Lowest energy at 5 flux quanta per cell in a square lattice with plane group p4mm

A spinless charge in the infinite plane has H = (−i∇ − A)² + V, with

V = −0.3 C₁ − 0.6 C₂ − 0.2 C₃ + 0.3 C₄
C₁ = cos x + cos y
C₂ = cos x cos y
C₃ = cos 2x + cos 2y
C₄ = cos 2x cos y + cos x cos 2y

Lengths are in units of a/2π and energies of (2πħ/a)²/2m, for a square of side a. Reciprocal vectors G = (h, j) have integer entries, and |G|² = h² + j². The field B = curl A is uniform, and B times the cell's area is 2π × 5. Bound the bottom E₀ of the spectrum.

Bounds are rounded outwards (lower ones down, upper ones up) unless marked ≈, and the factors exp(−X/2) and √(1 − exp(−X)) below are rounded up. Percentages come from the printed numbers.

The cell's area is 4π², so B ≈ 0.7957747, and without V the Landau levels are (2n + 1)B. Term by term V ≥ −(0.3×2 + 0.6×1 + 0.2×2 + 0.3×2) = −2.2, and subdividing the cell proves V ≥ v = −1.01. Hence E₀ ≥ B + v ≥ −0.215. By the diamagnetic inequality, E₀ is also at least its value with no field, which plane waves put above −0.195. To mix the two, let K = (−i∇ − A)² ≥ B and write H = 0.7K + (0.3K + V). The bracket is at least the bottom of −0.3∇² + V, which plane waves put above −0.515. So E₀ ≥ 0.7B − 0.515 ≥ 0.042, better than either.

Let P project on the lowest Landau level. It turns a wave exp(iG·r) into exp(−X/2) times a unitary, with X = |G|²/2B. These are the waves of V and V²:

wave | G² | sum of coefficients' sizes ≤ | X | exp(−X/2) ≤
C₁ | 1 | 2 | 0.6283 | 0.731
C₂ | 2 | 1 | 1.257 | 0.534
C₃ | 4 | 2 | 2.513 | 0.285
C₄ | 5 | 2 | 3.142 | 0.208
C₅ = cos 2x cos 2y | 8 | 1 | 5.0265 | 0.082
C₆ = cos 3x + cos 3y | 9 | 2 | 5.65 | 0.060
C₇ = cos 3x cos y + cos x cos 3y | 10 | 2 | 6.28 | 0.044
C₈ = cos 3x cos 2y + cos 2x cos 3y | 13 | 2 | 8.17 | 0.017
C₉ = cos 4x + cos 4y | 16 | 2 | 10.1 | 0.007
C₁₀ = cos 4x cos y + cos x cos 4y | 17 | 2 | 10.7 | 0.005
C₁₁ = cos 3x cos 3y | 18 | 1 | 11.3 | 0.004
C₁₂ = cos 4x cos 2y + cos 2x cos 4y | 20 | 2 | 12.6 | 0.002

So ‖PVP‖ ≤ 0.6×0.731 + 0.6×0.534 + 0.4×0.285 + 0.6×0.208 = 0.9978. Each wave leaks out of the level with amplitude √(1 − exp(−X)), so the squared coupling to higher levels is at most (0.6×0.684 + 0.6×0.846 + 0.4×0.959 + 0.6×0.979)² ≤ 3.569. It's also at most ‖PV²P‖, and
V² = 0.265 + 0.09 C₁ + 0.285 C₂ + 0.0675 C₃ + 0.15 C₄ − 0.01 C₅ − 0.03 C₆ + 0.075 C₇ − 0.15 C₈ + 0.0425 C₉ − 0.06 C₁₀ + 0.045 C₁₁ + 0.0225 C₁₂
makes that at most 0.265 + 0.18×0.731 + 0.285×0.534 + 0.135×0.285 + 0.3×0.208 + 0.01×0.082 + 0.06×0.06 + 0.15×0.044 + 0.3×0.017 + 0.085×0.007 + 0.12×0.005 + 0.045×0.004 + 0.045×0.002 ≤ 0.668. The two blocks of H are at least B − 0.9978 ≥ −0.2021 and 3B + v ≥ 1.3773. The 2×2 matrix with that diagonal and squared coupling 0.668 gives E₀ ≥ −0.549, which is no improvement. From above, the level's Gaussian state damps each wave by exp(−X). Centred at (0, 0)π, where C₁ ≈ 2.00, C₂ ≈ 1.00, C₃ ≈ 2.00 and C₄ ≈ 2.00, it gives E₀ ≤ 0.299.

The unitaries for (1, 0) and (0, 1) commute up to exp(±2πi × 1/5), so they reduce to 5×5 clock and shift matrices, times phases exp(iθ₁) and exp(iθ₂). Now let P keep N levels. At each θ, Ritz's method gives an upper bound. Any E < (2N + 1)B + v is a lower one if no eigenvalue falls below it on subtracting [PV²P − (PVP)²]/[(2N + 1)B + v − E] (Schur). The best state's energy is stationary in θ, so a grid of half-spacing δ misses it by at most ½Σ|V(G)|(|h| + |j|)²δ² ≈ 5.00δ², an allowance that the lower bounds include.

N | (2N + 1)B + v | E₀ ≥ | E₀ ≤ | width/(B − E₀) | allowance for θ | time
1 | 1.38 | 0.123 | 0.286 | 27% | 0.00068 | 1.1 s
2 | 2.97 | 0.192 | 0.217 | 4.2% | 0.00068 | 1.1 s
4 | 6.15 | 0.19985 | 0.20084 | 0.17% | 7.5×10⁻⁵ | 2.3 s
8 | 12.52 | 0.20017 | 0.20032 | 0.025% | 7.5×10⁻⁵ | 5.1 s
20 | 31.62 | 0.200182 | 0.200258 | 0.013% | 7.5×10⁻⁵ | 25 s

So 0.200182 ≤ E₀ ≤ 0.200258, and the lattice lowers the energy by between 0.595516 and 0.595593. The lowest level's upper bound alone finds 86% of the proved 0.595516. At other fields:

flux quanta | B | E₀ | B − E₀
0 | 0 | [−0.195, −0.194] | [0.194, 0.195]
3 | 0.4775 | [0.005, 0.008] | [0.469, 0.473]
5 | 0.7957747 | [0.200182, 0.200258] | [0.595516, 0.595593]
10 | 1.5915 | [0.818, 0.821] | [0.770, 0.774]